A ladder of bounds on the lowest ¹A′, ³A′ and ³A″ levels of BeH₂⁴⁺ (triangle with sides R and 3R/2 at 90°, R = 1.25 bohr)

Two electrons move in the continuum around fixed nuclei: H(1) is a distance R from Be and H(2) is 3R/2 from it, at an angle of 90°, where R = 1.25. In atomic units Ĥ = h₁ + h₂ + 1/r₁₂, with h = −∇²/2 − 1/r_H(1) − 4/r_Be − 1/r_H(2). Energies omit the nuclear repulsion, 4/1.25 + 4/1.875 + 1/2.253 ≈ 5.777. The point group is Cs, with H(1) at (1.09, 0, 0), Be at (−0.11, −0.36, 0) and H(2) at (−0.65, 1.44, 0). In each of the sectors ¹A′ (totally symmetric), ³A′ and ³A″ (transforming like z), the levels are E₀ ≤ E₁ ≤ …, with each multiplet counted once. Enclose E₀.

Bounds are rounded outwards (lower ones and ρ down, upper ones up). Percentage gaps come from the printed numbers.

The simplest bound unites the centres. With the hydrogen-like g_A = −∇²/2 − 6/r_A, h = (1/6)g_H(1) + (2/3)g_Be + (1/6)g_H(2), so dropping the repulsion and filling each g's shells gives at least −36 for singlets (1s²) and −22.5 for triplets (1s 2s). The states of h below −1.39 are counted by the eigenvalues above 1 of its Birman–Schwinger kernel. Expanding that in 1518 Sturmians, with a bound on the rest, shows that eigenvalue number 15 is at most 0.942, so there are only 14: 10×a′ + 4×a″. Gaussian orbitals |i⟩ approximate those, and 11×a′ + 4×a″ more allow for correlation. Bounds on their residuals prove h ≥ Σ eᵢ|i⟩⟨i| − 1.39(1 − P), where P projects on all 29. These are the main ones used below, with their radius about the centre of charge, their mean inverse distance from each kind of centre (which shows where they sit) and their e:

orbital | √⟨r²⟩ | ⟨1/r_H(1)⟩ | ⟨1/r_Be⟩ | ⟨1/r_H(2)⟩ | e
1a′ | 0.567 | 0.81 | 4.00 | 0.53 | −9.340
2a′ | 1.20 | 1.40 | 1.07 | 0.56 | −3.761
3a′ | 1.30 | 0.70 | 0.97 | 0.87 | −3.407
1a″ | 1.27 | 0.69 | 1.06 | 0.50 | −3.157
4a′ | 1.6 | 0.55 | 1.07 | 0.43 | −2.942
5a′ | 1.9 | 0.57 | 0.70 | 1.04 | −2.232
2a″ | 2.1 | 0.48 | 0.57 | 0.56 | −1.827
3a″ | 2.1 | 0.59 | 0.57 | 0.42 | −1.796
4a″ | 2.8 | 0.41 | 0.53 | 0.34 | −1.581

¹A′ has 21·22/2 (a′⊗a′) + 8·9/2 (a″⊗a″) = 267 configurations. ³A′ has 21·20/2 (a′⊗a′) + 8·7/2 (a″⊗a″) = 238 configurations. ³A″ has 21·8 (a′⊗a″) = 168 configurations. Without repulsion a configuration has its bare energy, the sum of its e. A state with an electron outside P is only known to lie above −9.340 − 1.39 = −10.730, a ceiling on every bound from these orbitals. Bazley's projection restores part of the repulsion: by Cauchy–Schwarz, 1/r₁₂ is at least the operator that is (Q r₁₂ Q)⁻¹ on a set Q of configurations and 0 elsewhere, so that replacement lowers every level.

Alone in Q, a configuration is lifted by 1/⟨r₁₂⟩, which is less than its true ⟨1/r₁₂⟩, while the others stay at their bare energies. The lowest few are:

sector | configuration | bare | ⟨r₁₂⟩ | bare + 1/⟨r₁₂⟩ | ⟨1/r₁₂⟩
¹A′ | (1a′)² | −9.340 − 9.340 = −18.680 | 0.5477 | −16.85 | 2.50
¹A′ | 1a′ 2a′ | −9.340 − 3.761 = −13.101 | 1.258 | −12.31 | 1.07
¹A′ | 1a′ 3a′ | −9.340 − 3.407 = −12.747 | 1.307 | −11.98 | 1.01
¹A′ | 1a′ 4a′ | −9.340 − 2.942 = −12.282 | 1.336 | −11.53 | 1.04
³A′ | 1a′ 2a′ | −9.340 − 3.761 = −13.101 | 1.318 | −12.34 | 0.889
³A′ | 1a′ 3a′ | −9.340 − 3.407 = −12.747 | 1.368 | −12.02 | 0.878
³A′ | 1a′ 4a′ | −9.340 − 2.942 = −12.282 | 1.382 | −11.56 | 0.865
³A′ | 1a′ 5a′ | −9.340 − 2.232 = −11.572 | 1.917 | −11.05 | 0.648
³A″ | 1a′ 1a″ | −9.340 − 3.157 = −12.497 | 1.259 | −11.70 | 0.954
³A″ | 1a′ 2a″ | −9.340 − 1.827 = −11.167 | 2.151 | −10.70 | 0.556
³A″ | 1a′ 3a″ | −9.340 − 1.796 = −11.136 | 2.064 | −10.65 | 0.565
³A″ | 1a′ 4a″ | −9.340 − 1.581 = −10.921 | 2.551 | −10.53 | 0.498

With Q made of all configurations of the lowest orbitals (16 s in all), each sector's first two levels are bounded as follows:

orbitals | size of Q in ¹A′ | E₀ ≥ | E₁ ≥ | size of Q in ³A′ | E₀ ≥ | E₁ ≥ | size of Q in ³A″ | E₀ ≥ | E₁ ≥
1 | 1 | −16.855 | −13.101 | 0 | −13.101 | −12.747 | 0 | −12.497 | −11.167
2 | 3 | −16.826 | −12.747 | 1 | −12.747 | −12.343 | 0 | −12.497 | −11.167
3 | 6 | −16.823 | −12.285 | 3 | −12.344 | −12.282 | 0 | −12.497 | −11.167
4 | 7 | −16.820 | −12.283 | 3 | −12.344 | −12.282 | 3 | −11.701 | −11.167
6 | 16 | −16.787 | −12.280 | 10 | −12.339 | −11.995 | 5 | −11.697 | −11.167
9 | 31 | −16.780 | −12.257 | 22 | −12.322 | −11.993 | 14 | −11.689 | −11.136
14 | 65 | −16.767 | −12.245 | 51 | −12.314 | −11.977 | 40 | −11.669 | ceiling
21 | 151 | −16.716 | −12.208 | 130 | −12.289 | −11.957 | 80 | −11.645 | ceiling
29 | 267 | −16.493 | −12.154 | 238 | −12.265 | −11.936 | 168 | −11.614 | ceiling

For a normalized ψ of K symmetrized correlated Gaussians, λ = ⟨Ĥ⟩ is an upper bound and r = (Ĥ − λ)ψ is the residual. If λ < ρ ≤ E₁, then (Ĥ − E₀)(Ĥ − ρ) ≥ 0, which gives Temple's E₀ ≥ λ − ‖r‖²/(ρ − λ). Even with half its kinetic energy, h is certified to stay above −18.5. So with T the electrons' kinetic energy and any s > 0, Ĥ + c ≥ (T + s)/2 for c = 37 + s/2. Dividing the product by Ĥ + c discounts the residual's short wavelengths, and gives the weighted bound E₀ ≥ λ − μ(ρ + c)/(ρ − λ) for a certified μ ≥ 2⟨r|(T + s)⁻¹|r⟩. Both norms are rounded up far enough to cover the rounding of λ.

¹A′ has ρ = −12.154, s = 10 and c = 42:

K | λ | ‖r‖² | μ | Temple's bound | weighted bound | seconds
2 | −15.995 | 119 | 0.712 | −47.0 | −21.528 | 0.1
4 | −16.256 | 74.9 | 0.178 | −34.6 | −17.552 | 0.2
8 | −16.324 | 39.5 | 0.0269 | −25.80 | −16.517 | 0.5
16 | −16.3344 | 18.7 | 0.00421 | −20.81 | −16.3645 | 0.9
32 | −16.33602 | 7.26 | 0.000474 | −18.08 | −16.33941 | 2.0
64 | −16.336218 | 2.42 | 4.23×10⁻⁵ | −16.915 | −16.336520 | 5.2
128 | −16.3362337 | 1.45 | 4.20×10⁻⁶ | −16.683 | −16.3362637 | 15

In the last row ρ − λ = 4.1822337, so the weighted bound subtracts 4.20×10⁻⁶·29.846/4.1822337 ≤ 0.0000300.

³A′ has ρ = −11.936, s = 10 and c = 42:

K | λ | ‖r‖² | μ | Temple's bound | weighted bound | seconds
4 | −12.065 | 55.2 | 0.200 | −440.0 | −58.676 | 0.2
8 | −12.184 | 40.3 | 0.0884 | −174.7 | −22.901 | 0.5
16 | −12.236 | 23.9 | 0.0320 | −92.0 | −15.443 | 1
32 | −12.252 | 13.9 | 0.00640 | −56.3 | −12.861 | 2.3
64 | −12.2556 | 5.08 | 0.000751 | −28.2 | −12.3263 | 5.6
128 | −12.2559 | 2.64 | 0.000120 | −20.51 | −12.2672 | 16
256 | −12.25599 | 1.11 | 1.61×10⁻⁵ | −15.73 | −12.25751 | 53

In the last row ρ − λ = 0.31999, so the weighted bound subtracts 1.61×10⁻⁵·30.064/0.31999 ≤ 0.00152.

³A″ has ρ = −10.73, s = 10 and c = 42:

K | λ | ‖r‖² | μ | Temple's bound | weighted bound | seconds
4 | −11.517 | 51.7 | 0.150 | −77.3 | −17.477 | 0.3
8 | −11.587 | 28.1 | 0.0267 | −44.4 | −12.562 | 0.7
16 | −11.598 | 17.8 | 0.00806 | −32.2 | −11.889 | 1.5
32 | −11.6025 | 7.09 | 0.00118 | −19.73 | −11.6448 | 3.4
64 | −11.60298 | 2.92 | 0.000244 | −14.95 | −11.61173 | 8.3
128 | −11.60307 | 1.38 | 5.07×10⁻⁵ | −13.19 | −11.60489 | 22
256 | −11.603093 | 1.14 | 1.22×10⁻⁵ | −12.91 | −11.603530 | 80

In the last row ρ − λ = 0.873093, so the weighted bound subtracts 1.22×10⁻⁵·31.27/0.873093 ≤ 0.000437.

Here are the lower bounds together. In brackets is each one's gap to the best upper bound, relative to the ionization energy (the ion's ground energy, from a separate trial function, less this level's upper bound: −9.338 + 16.336 = 6.998 for ¹A′, −9.338 + 12.255 = 2.917 for ³A′, −9.338 + 11.603 = 2.265 for ³A″).

method | ¹A′ | ³A′ | ³A″
united centres | −36 (281%) | −22.5 (351%) | −22.5 (481%)
bare | −18.680 (33%) | −13.101 (29%) | −12.497 (39%)
Bazley, one configuration | −16.855 (7.4%) | −12.747 (17%) | −11.703 (4.4%)
Bazley, 29 orbitals | −16.493 (2.2%) | −12.265 (0.31%) | −11.614 (0.48%)
Temple | −16.683 (5.0%) | −15.73 (119%) | −12.91 (58%)
weighted | −16.3362637 (0.00043%) | −12.25751 (0.052%) | −11.603530 (0.019%)
E₀ ∈ | [−16.3362637, −16.3362337] | [−12.25751, −12.25599] | [−11.603530, −11.603093]

³A′ − ¹A′ is in [4.0787237, 4.0802737], and the first row whose bound on ³A′ proves that order is "bare". ³A″ − ¹A′ is in [4.7327037, 4.7331707], and the first row whose bound on ³A″ proves that order is "bare". Adding at least 5.777 for the centres puts ¹A′ above −10.560, at least 3.037 above separated ground-state Be²⁺ + H⁺ + H⁺ (at most −(4 − 5/16)² ≤ −13.597, by a screened 1s² trial function). Adding at least 5.777 for the centres puts ³A′ above −6.481, at least 2.019 above separated ground-state Be³⁺ + H + H⁺ (−8 − 1/2 = −8.5). The lowest triplet is ³A′, as the same methods give ³A″ ≥ −11.603530. The last trial functions have these means, which are not bounds (Σ runs over the electrons, and equivalent centres are averaged):

state | kinetic energy | r₁₂ | 1/r₁₂ | Σ1/r_H(1) | Σ1/r_Be | Σ1/r_H(2)
¹A′ | 13.620 | 0.621 | 2.185 | 1.627 | 7.361 | 1.071
³A′ | 9.910 | 1.46 | 0.795 | 2.119 | 4.925 | 1.143
³A″ | 9.529 | 1.45 | 0.827 | 1.467 | 4.865 | 1.031